Proving Temple's hypothesis for ¹A₁, ³A₁ and ³B₂ in two electrons on charges 1/2, 3/2 and 1/2 (isosceles triangle with apex angle 90°, R = 3 bohr)

Two electrons move in the continuum around fixed point charges: X(1) and X(3) are each a distance R from X(2), at an angle of 90°, where R = 3. In atomic units Ĥ = h₁ + h₂ + 1/r₁₂, with h = −∇²/2 − (1/2)/r_X(1) − (3/2)/r_X(2) − (1/2)/r_X(3). Energies omit the Coulomb energy among the centres, 2·(3/4)/3 + (1/4)/4.243 ≈ 0.559. The point group is C2v, with X(1) at (0, 2.12, −1.27), X(2) at (0, 0, 0.85) and X(3) at (0, −2.12, −1.27). In each of the sectors ¹A₁ (totally symmetric), ³A₁ and ³B₂ (transforming like y), the levels are E₀ ≤ E₁ ≤ …, with each multiplet counted once. How much repulsion must a bound on E₁ keep for Temple's inequality to bound E₀?

Bounds are rounded outwards (lower ones and ρ down, upper ones up). Gaps and widths come from the printed numbers, and the gaps are rounded up.

For a normalized ψ of K symmetrized correlated Gaussians, λ = ⟨Ĥ⟩ is an upper bound and r = (Ĥ − λ)ψ is the residual. If λ < ρ ≤ E₁, then (Ĥ − E₀)(Ĥ − ρ) ≥ 0, which gives Temple's E₀ ≥ λ − ‖r‖²/(ρ − λ). Even with half its kinetic energy, h is certified to stay above −2.8. So with T the electrons' kinetic energy and any s > 0, Ĥ + c ≥ (T + s)/2 for c = 5.6 + s/2. Dividing the product by Ĥ + c discounts the residual's short wavelengths, and gives the weighted bound E₀ ≥ λ − μ(ρ + c)/(ρ − λ) for a certified μ ≥ 2⟨r|(T + s)⁻¹|r⟩. Both norms are rounded up far enough to cover the rounding of λ.

The states of h below −0.146 are counted by the eigenvalues above 1 of its Birman–Schwinger kernel. Expanding that in 1518 Sturmians, with a bound on the rest, shows that eigenvalue number 31 is at most 0.955, so there are only 30: 13×a₁ + 7×b₂ + 7×b₁ + 3×a₂. Gaussian orbitals |i⟩ approximate those, and 7×a₁ + 4×b₂ + 3×b₁ + a₂ more, marked °, allow for correlation. Bounds on their residuals prove h ≥ Σ eᵢ|i⟩⟨i| − 0.146(1 − P), where P projects on all 45. These are the main ones used below, with their radius about the centre of charge, their mean inverse distance from each kind of centre (which shows where they sit) and their e:

orbital | √⟨r²⟩ | ⟨1/r_X(1)⟩ | ⟨1/r_X(2)⟩ | e
1a₁ | 1.40 | 0.34 | 1.49 | −1.4617
2a₁ | 2.75 | 0.47 | 0.46 | −0.6962
1b₂ | 2.92 | 0.45 | 0.40 | −0.6525
3a₁ | 3.9 | 0.23 | 0.42 | −0.4986
2b₂ | 4.2 | 0.31 | 0.31 | −0.3788
4a₁ | 4.7 | 0.28 | 0.25 | −0.3505
5a₁ | 4.9 | 0.26 | 0.28 | −0.3338
6a₁ | 5.8 | 0.21 | 0.23 | −0.3114
3b₂ | 6.3 | 0.21 | 0.22 | −0.3013
7a₁ | 7.7 | 0.15 | 0.21 | −0.2547
4b₂ | 8.3 | 0.17 | 0.16 | −0.2065
5b₂ | 7.6 | 0.16 | 0.16 | −0.2023
6b₂ | 7.8 | 0.15 | 0.15 | −0.1939
7b₂ | 11 | 0.12 | 0.13 | −0.1751
19a₁° | 2.7 | 0.55 | 0.81 | 0.3786
20a₁° | 2.3 | 0.34 | 1.94 | 0.8253

Without repulsion a configuration has its bare energy, the sum of its e. A state with an electron outside P is only known to lie above −1.4617 − 0.146 = −1.6077, a ceiling on every bound from these orbitals. Bazley's projection restores part of the repulsion: by Cauchy–Schwarz, 1/r₁₂ is at least the operator that is (Q r₁₂ Q)⁻¹ on a set Q of configurations and 0 elsewhere, so that replacement lowers every level. A bound is set either by an eigenvalue of the matrix inside Q or by something left outside. Q starts from the lowest two configurations. Each later step adds the lowest one outside if that holds the bound down, and otherwise the one that gains most at that step. The first few give a certificate: with their bare energies D on a diagonal and a rounded matrix M ≥ Q r₁₂ Q, completing squares in D + M⁻¹ − x leaves as many negative ones as there are eigenvalues below x. That is done with the exact M⁻¹ and shown rounded, without terms under 0.0005, and rounding M and x can leave it a little below the table's row for the same configurations. The conclusions use each table's last row, and not these short certificates. Each table also shows how far below λ the two bounds on E₀ fall with that ρ, rounded up.

¹A₁ has 20·21/2 (a₁⊗a₁) + 11·12/2 (b₂⊗b₂) + 10·11/2 (b₁⊗b₁) + 4·5/2 (a₂⊗a₂) = 341 configurations. With K = 256 (80 s), λ = −2.14593876, ‖r‖² = 0.0170, s = 2, c = 6.6 and μ = 2.94×10⁻⁷.

added to Q | its bare energy | ρ set by | ρ | ρ − λ | Temple gap | weighted gap
nothing |  | 1a₁ 2a₁ | −2.158 | −0.01206124 | no bound | no bound
(1a₁)² | −1.4617 − 1.4617 = −2.9234 | 1a₁ 2a₁ | −2.158 | −0.01206124 | no bound | no bound
1a₁ 2a₁ | −1.4617 − 0.6962 = −2.1579 | 1a₁ 3a₁ | −1.961 | 0.18493876 | 0.0920 | 0.00000738
1a₁ 3a₁ | −1.4617 − 0.4986 = −1.9603 | 1a₁ 4a₁ | −1.813 | 0.33293876 | 0.0511 | 0.00000423
1a₁ 4a₁ | −1.4617 − 0.3505 = −1.8122 | Q's matrix | −1.802 | 0.34393876 | 0.0495 | 0.00000411
1a₁ 20a₁° | −1.4617 + 0.8253 = −0.6364 | Q's matrix | −1.800 | 0.34593876 | 0.0492 | 0.00000408
1a₁ 19a₁° | −1.4617 + 0.3786 = −1.0831 | Q's matrix | −1.798 | 0.34793876 | 0.0489 | 0.00000406
all 341 |  | Q's matrix | −1.779 | 0.36693876 | 0.0464 | 0.00000387

In this order it takes two configurations to lift ρ above λ. For the first three, with x = −1.802:

rows of M | rows of M⁻¹, to four decimals | diagonal of D + M⁻¹ − x
1.469  −0.349  −0.338 | 0.7139  0.0766  0.0649 | −0.4075
−0.349  3.014  0.283 | 0.0766  0.3426  −0.0210 | −0.0133
−0.338  0.283  3.384 | 0.0649  −0.0210  0.3037 | 0.1454

The quadratic form is about −0.408(v₁ − 0.188v₂ − 0.159v₃)² + 0.156(v₃ − 0.057v₂)² + 0.0006v₂². Outside Q nothing is below 1a₁ 4a₁ at −1.8122, so E₁ ≥ −1.8122.

³A₁ has 20·19/2 (a₁⊗a₁) + 11·10/2 (b₂⊗b₂) + 10·9/2 (b₁⊗b₁) + 4·3/2 (a₂⊗a₂) = 296 configurations. With K = 256 (70 s), λ = −1.8296861, ‖r‖² = 0.0178, s = 2, c = 6.6 and μ = 8.84×10⁻⁷.

added to Q | its bare energy | ρ set by | ρ | ρ − λ | Temple gap | weighted gap
nothing |  | 1a₁ 3a₁ | −1.961 | −0.1313139 | no bound | no bound
1a₁ 2a₁ | −1.4617 − 0.6962 = −2.1579 | Q's matrix | −1.847 | −0.0173139 | no bound | no bound
1a₁ 3a₁ | −1.4617 − 0.4986 = −1.9603 | 1a₁ 4a₁ | −1.813 | 0.0166861 | 1.07 | 0.0002537
1a₁ 4a₁ | −1.4617 − 0.3505 = −1.8122 | 1a₁ 5a₁ | −1.796 | 0.0336861 | 0.529 | 0.0001261
1a₁ 5a₁ | −1.4617 − 0.3338 = −1.7955 | 1a₁ 6a₁ | −1.774 | 0.0556861 | 0.320 | 0.0000767
1a₁ 6a₁ | −1.4617 − 0.3114 = −1.7731 | 1a₁ 7a₁ | −1.717 | 0.1126861 | 0.158 | 0.0000384
1a₁ 7a₁ | −1.4617 − 0.2547 = −1.7164 | Q's matrix | −1.678 | 0.1516861 | 0.118 | 0.0000287
all 296 |  | Q's matrix | −1.670 | 0.1596861 | 0.112 | 0.0000273

In this order it takes two configurations to lift ρ above λ. For the first three, with x = −1.674:

rows of M | rows of M⁻¹, to four decimals | diagonal of D + M⁻¹ − x
3.22  −0.21  −0.35 | 0.3143  0.0191  0.0228 | −0.1696
−0.21  3.51  −0.05 | 0.0191  0.2861  0.0043 | −0.0002
−0.35  −0.05  4.86 | 0.0228  0.0043  0.2074 | 0.0692

The quadratic form is about −0.170(v₁ − 0.113v₂ − 0.135v₃)² + 0.0723(v₃ + 0.095v₂)² + 0.0013v₂². Outside Q nothing is below 1a₁ 5a₁ at −1.7955, so E₁ ≥ −1.7955.

³B₂ has 20·11 (a₁⊗b₂) + 10·4 (b₁⊗a₂) = 260 configurations. With K = 256 (68 s), λ = −1.7835359, ‖r‖² = 0.0156, s = 2, c = 6.6 and μ = 7.58×10⁻⁷.

added to Q | its bare energy | ρ set by | ρ | ρ − λ | Temple gap | weighted gap
nothing |  | 1a₁ 2b₂ | −1.841 | −0.0574641 | no bound | no bound
1a₁ 1b₂ | −1.4617 − 0.6525 = −2.1142 | Q's matrix | −1.801 | −0.0174641 | no bound | no bound
1a₁ 2b₂ | −1.4617 − 0.3788 = −1.8405 | 1a₁ 3b₂ | −1.763 | 0.0205359 | 0.760 | 0.0001786
1a₁ 3b₂ | −1.4617 − 0.3013 = −1.7630 | 1a₁ 4b₂ | −1.669 | 0.1145359 | 0.137 | 0.0000327
1a₁ 4b₂ | −1.4617 − 0.2065 = −1.6682 | 1a₁ 5b₂ | −1.664 | 0.1195359 | 0.131 | 0.0000314
1a₁ 5b₂ | −1.4617 − 0.2023 = −1.6640 | 1a₁ 6b₂ | −1.656 | 0.1275359 | 0.123 | 0.0000294
1a₁ 6b₂ | −1.4617 − 0.1939 = −1.6556 | 1a₁ 7b₂ | −1.637 | 0.1465359 | 0.107 | 0.0000257
all 260 |  | ceiling | −1.608 | 0.1755359 | 0.0889 | 0.0000216

In this order it takes two configurations to lift ρ above λ. For the first three, with x = −1.594:

rows of M | rows of M⁻¹, to four decimals | diagonal of D + M⁻¹ − x
3.19  −0.39  −0.71 | 0.3255  0.0300  0.0375 | −0.1947
−0.39  4.10  0.10 | 0.0300  0.2468  −0.0005 | 0.0003
−0.71  0.10  6.08 | 0.0375  −0.0005  0.1689 | −0.0001

The quadratic form is about −0.195(v₁ − 0.154v₂ − 0.193v₃)² + 0.0071(v₃ + 0.739v₂)² + 0.0010v₂². Outside Q nothing is below 1a₁ 4b₂ at −1.6682, so E₁ ≥ −1.6682.

Below, E₀ is enclosed by λ and the smallest gap. Separate Ritz calculations bound E₁ from above. The width of E₀'s enclosure is given relative to the ionization energy (the ion's ground energy, from a separate trial function, less this level's upper bound: −1.461 + 2.145 = 0.684 for ¹A₁, −1.461 + 1.829 = 0.368 for ³A₁, −1.461 + 1.783 = 0.322 for ³B₂).

sector | leading configurations of E₀ → E₁ (uncertified) | E₀ | width | E₁ | E₁ − E₀
¹A₁ | (1a₁)² (84%) → 1a₁ 2a₁ (71%) | [−2.14594263, −2.14593876] | 0.00057% | [−1.779, −1.765] | [0.366, 0.381]
³A₁ | 1a₁ 2a₁ (91%) → 1a₁ 3a₁ (77%) | [−1.8297134, −1.8296861] | 0.0074% | [−1.67, −1.667] | [0.159, 0.163]
³B₂ | 1a₁ 1b₂ (90%) → not identified | [−1.7835575, −1.7835359] | 0.0067% | [−1.608, −1.595] | [0.175, 0.189]

The second Ritz value of ψ's Gaussians, −1.587 in ³B₂, is above E₁ and would be a false ρ. The lowest triplet is ³A₁, as the same methods give ³B₂ ≥ −1.7835575, ³B₁ ≥ −1.6931 and at least −1.6077 in every other sector.